Ground-state bootstrap of a Fermi–Pasta–Ulam–Tsingou chain with fixed ends

On the whole of ℝ³, with ħ = 1, H = 0.125p_x² + 0.5p_y² + 0.5p_z² + V and
  V = 0.25[x³ + (y − x)³ + (z − y)³ − z³] + 0.1[x⁴ + (y − x)⁴ + (z − y)⁴ + z⁴] + 0.5y².
Bound the ground energy E₀ on both sides.

Bounds, including derived ones, are rounded outwards (lower ones down, upper ones up). Widths, growth factors and percentages come from the printed numbers, and keep two significant digits.

Expanded, V = 0.2x⁴ − 0.4x³y + 0.6x²y² − 0.4xy³ + 0.2y⁴ − 0.4y³z + 0.6y²z² − 0.4yz³ + 0.2z⁴ + 0.75x²y − 0.75xy² + 0.75y²z − 0.75yz² + 0.5y². The partial derivatives of V are
  V_x = 0.8x³ − 1.2x²y + 1.2xy² − 0.4y³ + 1.5xy − 0.75y²
  V_y = −0.4x³ + 1.2x²y − 1.2xy² + 0.8y³ − 1.2y²z + 1.2yz² − 0.4z³ + 0.75x² − 1.5xy + 1.5yz − 0.75z² + y
  V_z = −0.4y³ + 1.2y²z − 1.2yz² + 0.8z³ + 0.75y² − 1.5yz
Stationarity, ⟨[H, O]⟩ = 0, gives
  O = xp_x: ⟨p_x²⟩ = 3.2⟨x⁴⟩ − 4.8⟨x³y⟩ + 4.8⟨x²y²⟩ − 1.6⟨xy³⟩ + 6⟨x²y⟩ − 3⟨xy²⟩
  O = yp_y: ⟨p_y²⟩ = −0.4⟨x³y⟩ + 1.2⟨x²y²⟩ − 1.2⟨xy³⟩ + 0.8⟨y⁴⟩ − 1.2⟨y³z⟩ + 1.2⟨y²z²⟩ − 0.4⟨yz³⟩ + 0.75⟨x²y⟩ − 1.5⟨xy²⟩ + 1.5⟨y²z⟩ − 0.75⟨yz²⟩ + ⟨y²⟩
  O = zp_z: ⟨p_z²⟩ = −0.4⟨y³z⟩ + 1.2⟨y²z²⟩ − 1.2⟨yz³⟩ + 0.8⟨z⁴⟩ + 0.75⟨y²z⟩ − 1.5⟨yz²⟩
  O = p_x: 0.8⟨x³⟩ − 1.2⟨x²y⟩ + 1.2⟨xy²⟩ − 0.4⟨y³⟩ + 1.5⟨xy⟩ − 0.75⟨y²⟩ = 0
  O = p_y: −0.4⟨x³⟩ + 1.2⟨x²y⟩ − 1.2⟨xy²⟩ + 0.8⟨y³⟩ − 1.2⟨y²z⟩ + 1.2⟨yz²⟩ − 0.4⟨z³⟩ + 0.75⟨x²⟩ − 1.5⟨xy⟩ + 1.5⟨yz⟩ − 0.75⟨z²⟩ + ⟨y⟩ = 0
So E₀ = ⟨ε⟩, with ε = 0.6x⁴ − 1.2x³y + 1.8x²y² − 1.2xy³ + 0.6y⁴ − 1.2y³z + 1.8y²z² − 1.2yz³ + 0.6z⁴ + 1.875x²y − 1.875xy² + 1.875y²z − 1.875yz² + y².

Every state has ⟨O†O⟩ ≥ 0, and the ground state also has ⟨O†[H, O]⟩ ≥ 0, as O cannot lower its energy. For O = ∂_x + W, with a polynomial W, these are ⟨P⟩ ≥ 0 and ⟨N⟩ ≥ 0, where
  P = 4xV_x + W² − W_x, N = ½V_xx − 2WV_x + 0.125W_x² + 0.5W_y² + 0.5W_z², and likewise in the other variables, with their own ⟨p²⟩ from above as the first term of P.

From below:
  O = ∂_x − 0.8 + 1.3x − 0.17y + 0.04z + 0.54x² + 0.04xy + 0.04xz + 0.19y² − 0.38yz + 0.22z²: P₁ = 3.4916x⁴ − 4.7568x³y + 0.0432x³z + 5.0068x²y² − 0.4072x²yz + 0.2392x²z² − 1.5848xy³ − 0.0152xy²z − 0.0128xyz² + 0.0176xz³ + 0.0361y⁴ − 0.1444y³z + 0.228y²z² − 0.1672yz³ + 0.0484z⁴ + 1.404x³ + 5.9204x²y + 0.1472x²z − 2.5196xy² − 0.9984xyz + 0.5752xz² − 0.0646y³ + 0.1444y²z − 0.1052yz² + 0.0176z³ + 0.826x² − 0.506xy + 0.04xz − 0.2751y² + 0.5944yz − 0.3504z² − 3.16x + 0.232y − 0.104z − 0.66
  O = ∂_y − 0.1 − 0.28x + 1.3y − 0.18z + 0.46x² − 0.55xy + 0.04xz + 0.02y² + 0.37yz − 0.27z²: P₂ = 0.2116x⁴ − 0.906x³y + 0.0368x³z + 1.5209x²y² + 0.2964x²yz − 0.2468x²z² − 1.222xy³ − 0.4054xy²z + 0.3266xyz² − 0.0216xz³ + 0.8004y⁴ − 1.1852y³z + 1.3261y²z² − 0.5998yz³ + 0.0729z⁴ − 0.2576x³ + 2.254x²y − 0.188x²z − 2.9412xy² + 0.0948xyz + 0.1368xz² + 0.052y³ + 2.4548y²z − 1.5852yz² + 0.0972z³ − 0.0136x² − 0.618xy + 0.0928xz + 2.686y² − 0.542yz + 0.0864z² + 0.606x − 0.3y − 0.334z − 1.29
  O = ∂_z + 0.14 − 0.07x − 0.16y + 0.81z + 0.04x² + 0.1xy − 0.16xz + 0.09y² − 0.25yz − 0.16z²: P₃ = 0.0016x⁴ + 0.008x³y − 0.0128x³z + 0.0172x²y² − 0.052x²yz + 0.0128x²z² + 0.018xy³ − 0.0788xy²z + 0.048xyz² + 0.0512xz³ + 0.0081y⁴ − 0.445y³z + 1.2337y²z² − 1.12yz³ + 0.8256z⁴ − 0.0056x³ − 0.0268x²y + 0.0872x²z − 0.0446xy² + 0.2482xyz − 0.2368xz² − 0.0288y³ + 0.9758y²z − 1.8538yz² − 0.2592z³ + 0.0161x² + 0.0504xy − 0.1582xz + 0.0508y² − 0.3292yz + 0.6113z² + 0.1404x + 0.2052y + 0.5468z − 0.7904
  ε − 0.125P₁ − 0.5P₂ − 0.5P₃ = 0.05695x⁴ − 0.1564x³y − 0.0174x³z + 0.4051x²y² − 0.0713x²yz + 0.0871x²z² − 0.3999xy³ + 0.244xy²z − 0.1857xyz² − 0.017xz³ + 0.1912375y⁴ − 0.36685y³z + 0.4916y²z² − 0.3192yz³ + 0.1447z⁴ − 0.0439x³ + 0.02135x²y + 0.032x²z − 0.06715xy² − 0.0467xyz − 0.0219xz² − 0.003525y³ + 0.14165y²z − 0.14235yz² + 0.0788z³ − 0.1045x² + 0.34705xy + 0.0277xz − 0.3340125y² + 0.3613yz − 0.30505z² + 0.0218x + 0.0184y − 0.0934z + 1.1227
This is 0.925 plus a sum of squares, whose exact Gram matrix has size 10.
Hence E₀ ≥ 0.925.

From above:
  O = ∂_x + 3.3x: N₄ = −5.28x⁴ + 7.92x³y − 7.92x²y² + 2.64xy³ − 9.9x²y + 4.95xy² + 1.2x² − 1.2xy + 0.6y² + 0.75y + 1.36125
  O = ∂_y + 2.1y: N₅ = 1.68x³y − 5.04x²y² + 5.04xy³ − 3.36y⁴ + 5.04y³z − 5.04y²z² + 1.68yz³ − 3.15x²y + 6.3xy² − 6.3y²z + 3.15yz² + 0.6x² − 1.2xy − 3y² − 1.2yz + 0.6z² − 0.75x + 0.75z + 2.705
  O = ∂_z + 1.8z: N₆ = 1.44y³z − 4.32y²z² + 4.32yz³ − 2.88z⁴ − 2.7y²z + 5.4yz² + 0.6y² − 1.2yz + 1.2z² − 0.75y + 1.62
  −ε − 0.15N₄ − 0.24N₅ − 0.26N₆ − 0.16V_x − 0.05V_y + 0.09V_z = 0.192x⁴ − 0.3912x³y + 0.5976x²y² − 0.4056xy³ + 0.2064y⁴ − 0.384y³z + 0.5328y²z² − 0.3264yz³ + 0.1488z⁴ − 0.108x³ + 0.498x²y − 0.5115xy² − 0.012y³ + 0.507y²z − 0.453yz² + 0.092z³ − 0.3615x² + 0.303xy − 0.3385y² + 0.39yz − 0.4185z² + 0.18x + 0.0325y − 0.18z − 1.2745875
This is −1.94 plus a sum of squares, whose exact Gram matrix has size 10.
Hence E₀ ≤ 1.94.

Give weight 1 to x, y and z and weight 2 to each momentum. Both conditions, for all O up to a total weight, and stationarity, for products of two such O, form a semidefinite program in the moments. Its least and greatest ⟨H⟩ bound E₀, and its duals are checked exactly. The width between the bounds is relative to the zero-point energy, E₀ − min V ≈ 1.18.

constraints | free moments | lower | upper | width | seconds
⟨V⟩ with position moments only | 34 | −0.0043 | none | — | 0.02
weight 2, without ⟨O†[H, O]⟩ ≥ 0 | 28 | 0.946 | none | — | 0.05
weight 2 (13 operators) | 46 | 0.946 | 1.701 | 0.64 | 0.1
weight 3 (32 operators) | 134 | 1.1705 | 1.210 | 0.033 | 1
weight 4 (71 operators) | 263 | 1.175315 | 1.17579 | 4.0×10⁻⁴ | 21

Trial states give E₀ ≤ 1.239 (Hartree product) and E₀ ≤ 1.175347 (24 oscillator states a variable). The bootstrap's upper bound passes the first at weight 3.

With constraints left out at weight 3, each bound's distance from the opposite end of the best interval, [1.175315, 1.175347], grows by the factor in brackets:

restriction | lower | upper
momenta appear in no product | 1.162 (×2.8) | 1.575 (×12)
no O above weight 2 mixes variables | 1.101 (×15) | 1.406 (×6.7)
⟨O†O⟩ only without momenta | 0.239 (×190) | 1.495 (×9.2)
no O of weight 3 acts on x | 1.131 (×9.1) | 1.406 (×6.7)
no O of weight 3 acts on y | 1.063 (×23) | 1.470 (×8.5)

The same constraints bound other means. The further columns are uncertified.

mean of | certified at weight 3 | a loose optimum at weight 2, without ⟨O†[H, O]⟩ ≥ 0 | Hartree product state
x | [0.221, 0.255] | 0.29 | 0.30
y | [0.068, 0.101] | 0.14 | 0.090
z | [−0.083, −0.035] | −0.048 | −0.15
x² | [0.317, 0.346] | 0.39 | 0.32
y² | [0.399, 0.423] | 0.46 | 0.36
z² | [0.503, 0.551] | 0.68 | 0.46
xy | [0.059, 0.083] | 0.066 | 0.027
yz | [0.077, 0.109] | 0.051 | −0.013
xz | [−0.008, 0.021] | 0 within 10⁻⁴ | −0.044

The covariance of x and y is in [0.033, 0.068], so they are correlated. A Gaussian with variances 0.23, 0.35 and 0.42, centred at (0.29, 0.09, −0.14), gives E₀ ≤ 1.2494, above the best upper bound by 6.3% of the zero-point energy. The harmonic approximation min V + ½Σω, with min V ≈ −0.0043 and ω ≈ 0.29, 0.60, 0.96, gives 0.9207, which is provably too low.